Young-diagram inequalities for an SU(3) strip with four sites and one triangle per cell

For each n ∈ ℤ, the sites aₙ, bₙ, cₙ and dₙ have three states (colours), P swaps two sites, and

H = Σₙ [2 [P(aₙ, bₙ) + P(cₙ, dₙ) + P(dₙ, dₙ₊₁)] + P(aₙ, cₙ) + P(bₙ, cₙ)].

Bound the ground-state energy per cell, e, in exact rationals.

Bounds and percentage ranges are rounded outwards (lower ends down, upper ends up), but values after ≈ are rounded to the nearest. The gap and percentages come from the printed bounds.

Averaged over n, let x = ⟨P(aₙ, bₙ)⟩, y = ⟨P(aₙ, cₙ) + P(bₙ, cₙ)⟩/2, z = ⟨P(cₙ, dₙ)⟩ and u = ⟨P(dₙ, dₙ₊₁)⟩, so that e = 2x + 2y + 2z + 2u. A block here is two groups of sites, with one coupling inside each and one between them. The sum P(A) of all swaps in a group equals Σ(column − row) over the boxes of its Young diagram, which has at most three rows and is written by row lengths. The swaps across are P(A; B) = P(A ∪ B) − P(A) − P(B), and α⊗β → γ gives the diagrams of A, B and A ∪ B. A block's lowest level, averaged over its images under the lattice's symmetries, is a linear inequality on the means, and a linear program combines these.

Single bonds give x ≥ −1, y ≥ −1, z ≥ −1 and u ≥ −1, so e ≥ −2 − 2 − 2 − 2 = −8. Such blocks of three gain nothing in x, y, z and u alone.

Blocks of four sites:
- P(a₁, b₁, d₁; c₁) is least for [21]⊗[1] → [211], at −2 − 0 = −2, so 2y + z ≥ −2 (the last optimum had −3).
- P(d₁, c₂, d₃; d₂) is least for [21]⊗[1] → [211], at −2 − 0 = −2, so z + 2u ≥ −2 (was −3).
Then e = 2x + (2y + z) + (z + 2u) ≥ −2 − 2 − 2 = −6. An optimal point is x = −1, y = −1/2, z = −1, u = −1/2. Such blocks of five or six gain nothing in x, y, z and u alone.

All two-group blocks of up to six among nine consecutive sites (ordered a₁, b₁, c₁, d₁, a₂, …), with 18 unknowns, stay at −6.

From above, take products of antisymmetrized blocks. A swap is −1 inside one, and between blocks its mean is the chance of equal colours. Periods of 1, 2 and 3 cells were searched.
- Single sites, repeated every two cells: give colour 1 to a₁, d₁, a₂, colour 2 to b₁, b₂, d₂ and colour 3 to c₁, c₂. Then x = 0, y = 0, z = 0 and u = 0, so e ≤ 0.
- Pairs, repeated every two cells: antisymmetrize a₁b₁ in colours {1, 2}, c₁d₁ in colours {1, 3}, a₂b₂ in colours {1, 2} and c₂d₂ in colours {2, 3}. Then x = −1, y = 1/4, z = −1 and u = 1/4, so e ≤ −3.
- Up to three sites, repeated every three cells: antisymmetrize a₁b₁c₁ in a singlet, d₁d₂d₃ in a singlet, a₂b₂c₂ in a singlet and a₃b₃c₃ in a singlet. Then x = −1, y = −1, z = 1/3 and u = (−2×1 + 1/3)/3 = −5/9, so e ≤ −40/9 ≈ −4.4444.

Numerically, weighted clusters of 9 sites certify e ≥ −5.888 (0.3 s for the best cluster tried), and a matrix-product state of bond dimension 32 certifies e ≤ −5.339 (3 s). The gap between the rational bounds −6 and −40/9 is 1.56, about 19% of the best upper bound's depth below the infinite-temperature energy of 8/3. By the numerical bounds, the rational lower bound's own error is 7 to 43% of that gap.

The matrix-product state has x = −1.000, y = −0.823, z = −0.309 and u = −0.538 (uncertified).

With coupling J on the x, z and u bonds, e = Jx + 2y + Jz + Ju. The inequalities above give:

J | optimal x, y, z, u | e ≥
0 to 2 | −1, −1, 0, −1 | −2 − 2J
2 to 4 | −1, −1/2, −1, −1/2 | −1 − (5/2)J